Is the ground state in a magnetic field rotationally symmetric?

A particle in the plane has H = −∇² − BL + B²r²/4 + v, with L its angular momentum, B = 4 and v = r²/4 − 8r. Let E(m) be its lowest energy with L = m. Without a field the ground state has m = 0. Prove or refute that it still has.

Bounds are rounded outwards (lower ones down, upper ones up). Differences and percentages come from the rounded numbers as printed.

For ψ = rᵐe^(imθ)f(r) with m ≥ 0, f is a radial function in 2m + 2 dimensions with V = v + B²r²/4 − mB, and E(−m) = E(m) + 2mB.

For m = 5, V = 17r²/4 − 8r − 20. The state f = e^(−a²r²/2) has ⟨rⁿ⁺²⟩/⟨rⁿ⟩ = (n + 12)/(2a²) and ⟨r⟩ = 693√π/(512a), and kinetic energy 6a². So ⟨H⟩ = 6a² + 51/(2a²) − 693√π/(64a) − 20, which has a minimum near a = 1.23, and a = 5/4 gives E(5) ≤ 75/8 + 408/25 − 693√π/80 − 20 < −9.65.

For m = 0, V = 17r²/4 − 8r. For real W(r), integrating ‖ψ′ + Wψ‖² by parts gives H = A†A + U, with A = d/dr + W and U = V + div W − W², where div W = W′ + W/r (it is enough to treat ψ that vanish near r = 0). As A†A ≥ 0, E(0) ≥ inf U, and a number lies under U if the difference can be written with no negative term. With W = ar, U = (17/4 − a²)r² − 8r + 2a, and inf U is largest near a = 0.809. For W = r,
  div W = 2 and W² = r²
  U = 13r²/4 − 8r + 2
  U + 3 = 13r²/4 − 8r + 5 = (16/5)(r − 5/4)² + r²/20 ≥ 0
so E(0) ≥ −3.

So the claim is false. Uncertified, the levels for m = 0 to 5 are −1.969, −4.280, −5.985, −7.388, −8.603 and −9.686. The proved E(0) − E(5) ≥ −3 + 9.65 = 6.65 is 86% of the numerical difference.